Glauber dynamics of the Ising antiferromagnet in a field on the kagome lattice

Every site of the kagome lattice (each site has 4 neighbours) has a spin + or −. A configuration's weight has a factor 3/5 per bond with equal spins and 3 per +. At rate 1 each site is redrawn given the rest. Bound the generator's least nonzero decay rate Δ, for all large periodic systems whose sides are multiples of 6 cells.

All bounds and ranges are rounded outwards (lower limits down, upper ones up). The percentage width comes from the printed bounds.

Dobrushin's bound. A one-site difference between two coupled copies heals at rate 1. It spreads to a neighbour no faster than its influence, the total variation by which it changes that neighbour's law. So Δ ≥ 1 − Σ influence. Throughout, outside neighbours are treated as independent, even if shared or adjacent, which only adds cases. A site's law, as one neighbour (the partner) changes, with one row for each value of its odds:
other neighbours | odds +:− without the partner | P(+) if the partner is +, − | influence
+++ | 81:125 | 243/868, 27/52 | 675/2821
++− | 9:5 | 27/52, 3/4 | 3/13
+−− | 5:1 | 3/4, 25/28 | 1/7
−−− | 125:9 | 25/28, 625/652 | 75/1141
With the largest influences rounded up, 1 − (4·0.2393) gives Δ ≥ 0.0428.

Pairs. Minus the generator is a sum H of projectors hₓ = 1 − (conditional average over site x), which commute unless adjacent, so H² ≥ H + Σ{h,h′} over bonds. Also {h,h′} ≥ −c(h + h′), with c the two sites' maximal correlation given the rest. The largest distinct values:
their odds without each other | joint weights | c²
81:125, 81:125 | [[6561,16875], [16875,15625]] | 0.05725
So the largest c equals the largest influence, and this gains nothing on Dobrushin.

The coefficient of h may depend on the other sites, which h leaves alone. An exact check shows {h,h′} + ah + a′h′ ≥ 0 with these a, listed by the site's odds without its partner, for partner +, −:
81:125 → 0.213, 0.256; 125:9 → 0.059, 0.213; 9:5 → 0.198, 0.299; 5:1 → 0.126, 0.264
Over its bonds, a site's a add up to 4·0.213 = 0.852 amid ++++; 0.256 + 3·0.198 = 0.85 amid +++−; 2·0.299 + 2·0.126 = 0.85 amid ++−−; 0.059 + 3·0.264 = 0.851 amid +−−−; 4·0.213 = 0.852 amid −−−−. The largest possible sum is 0.852, so Δ ≥ 0.148.

Clusters. A semidefinite program shares the products in H² among the bonds and the connected sets of k sites, so that each set's Σb{h,h′} + Σah is ≥ 0 for every boundary. Then Δ ≥ 1 − Σa, summed over the sets that contain a site.
k | shapes | boundary cases | Δ ≥ (each a constant) | Δ ≥ (each a depends on the neighbours) | unknowns in the latter | seconds
2 | 1 | 10 | 0.0428 | 0.151 | 8 | 0.02
3 | 2 | 50 | 0.523 | 0.538 | 37 | 0.1
4 | 2 | 136 | 0.524 | 0.543 | 68 | 1
5 | 4 | 517 | 0.533 | 0.556 | 154 | 30
Without the positive products of non-neighbours, k = 5 gives 0.552.

Upper bound. Δ ≤ ⟨H²⟩/⟨H⟩ for any test function. Take Σεₓuₓ, with u = 1, −1 on +, − and ε having phases in multiples of π/3 whose differences have mean cosine −1/2 (averaging over the pattern's symmetric images gives every such bond that mean). With dₓ = hₓuₓ, the ratio is 1 + 2Σ_bonds Re(ε*ε′)⟨dd′⟩/Σ_sites |ε|²⟨d²⟩. Each average lies between its extremes over all boundary conditions of a surrounding patch:
patch | ⟨d²⟩ | ⟨dd′⟩ | Δ ≤
7 sites (0.01 s) | 0.681 to 0.876 | 0.124 to 0.203 | 0.717
10 sites (0.01 s) | 0.701 to 0.863 | 0.131 to 0.193 | 0.697
14 sites (0.02 s) | 0.734 to 0.829 | 0.138 to 0.181 | 0.668
20 sites (0.3 s) | 0.767 to 0.818 | 0.148 to 0.172 | 0.639
Per cell, the last is 1 + (−6·0.148)/(3·0.818). So 0.556 ≤ Δ ≤ 0.639, a width of 13% of the upper bound.